Frustrating spins 1 and 5/2 on a gyroelongated triangular pyramid

Sites 1…6 have spin s = 1; site 7 has spin s = 5/2. H = Σ J Sᵢ·Sⱼ over 15 bonds:
J = 2 on 1–4, 1–5, 2–5, 2–6, 3–4, 3–6
J = 1 on 1–7, 2–7, 3–7
J = x on 1–2, 1–3, 2–3, 4–5, 4–6, 5–6
As x rises from 0, bound the first point x* at which the ground state's total spin changes.

Bounds are rounded outwards (lower ones down, upper ones up), and the intercepts and slopes of the states' lines are rounded up. Percentages come from the printed bounds.

Write H = A + xB. For x ≤ 0, Lieb–Mattis applies to the sublattices {1,2,3} and {4,5,6,7}, of spins 3×1 = 3 and 3×1 + 5/2 = 11/2, so S = 5/2. Let E be the lowest energy with S = 5/2, and F that of the other 8 sectors. Certified diagonalization (<0.1 s) gives, at x = 0:
S | multiplets | energy ≥ | slope ⟨B⟩ ≤
1/2 | 69 | −17.092 | 5.404
3/2 | 120 | −20.535 | 5.480
5/2 | 140 | −23.958 | 5.540
7/2 | 126 | −19.735 | 5.588
9/2 | 90 | −14.287 | 5.664
11/2 | 50 | −7.614 | 5.767
The 3 sectors left out have energy ≥ 0.264.

Split B into solvable pieces, with S(…) summing spins:
  0.5 S(1,2,3)² ≥ 0
  0.5 S(4,5,6)² ≥ 0
Subtract the squares' s(s+1) terms, 3×2 = 6. So B ≥ −6. By Weyl, F ≥ −20.535 − 6x while E's state at x = 0 gives E ≤ −23.957 + 5.54x, so x* ≥ 3.422/11.54 ≥ 0.296.

E and F are concave, so they lie above their chords and below their states' lines ⟨A⟩ + x⟨B⟩. The spin holds while one of E's lines is under F's chords, and has changed once one of F's lines is under E's chords. A coarse scan first finds the spin changed at x = 1.5, so start there.
x = 1.5: E ≥ −17.556 with line −17.909 + 0.237x, and F ≥ −17.828 (S = 3/2) with line −16.24 − 1.058x.
  −23.957 + 5.54x minus F's chord is −3.422 at 0 and 2.181 at 1.5, so x* ≥ 1.5×3.422/5.603 ≥ 0.91.
  −16.24 − 1.058x minus E's chord is 7.718 at 0 and −0.271 at 1.5, so x* ≤ 1.5×7.718/7.989 ≤ 1.45.
x = 1.2: E ≥ −18.145 with line −22.025 + 3.235x, and F ≥ −17.786 (S = 3/2) with line −18.574 + 0.658x.
  [0, 1.2] is safe: at worst, at 1.2, −18.143 < −17.786.
  −22.025 + 3.235x minus F's chord is −0.357 at 1.2 and 0.6555 at 1.5, so x* ≥ 1.2 + 0.3×0.357/1.0125 ≥ 1.30.
  −16.24 − 1.058x minus E's chord is 0.6354 at 1.2 and −0.271 at 1.5, so x* ≤ 1.2 + 0.3×0.6354/0.9064 ≤ 1.42.
x = 1.35: E ≥ −17.739 with line −20.55 + 2.083x, and F ≥ −17.742 (S = 3/2) with line −17.596 − 0.107x.
  −20.55 + 2.083x minus F's chord is −0.2644 at 1.2 and 0.00405 at 1.35, so x* ≥ 1.2 + 0.15×0.2644/0.26845 ≥ 1.3477.
  −17.596 − 0.107x minus E's chord is 0.4206 at 1.2 and −0.00145 at 1.35, so x* ≤ 1.2 + 0.15×0.4206/0.42205 ≤ 1.3495.

So 1.3477 ≤ x* ≤ 1.3495. The width is 0.13% of the lower end, and Weyl's bound reached 22% of that end. To first order in x, S = 1/2 would cross at (−17.092 + 23.958)/(5.54 − 5.404) ≈ 50.5. Classical spins start to cant near 0.964. Further diagonalization finds a ground state with S = 3/2 at x = 1.36, 1.5 and 2; S = 5/2 at x = 3, 5 and 10.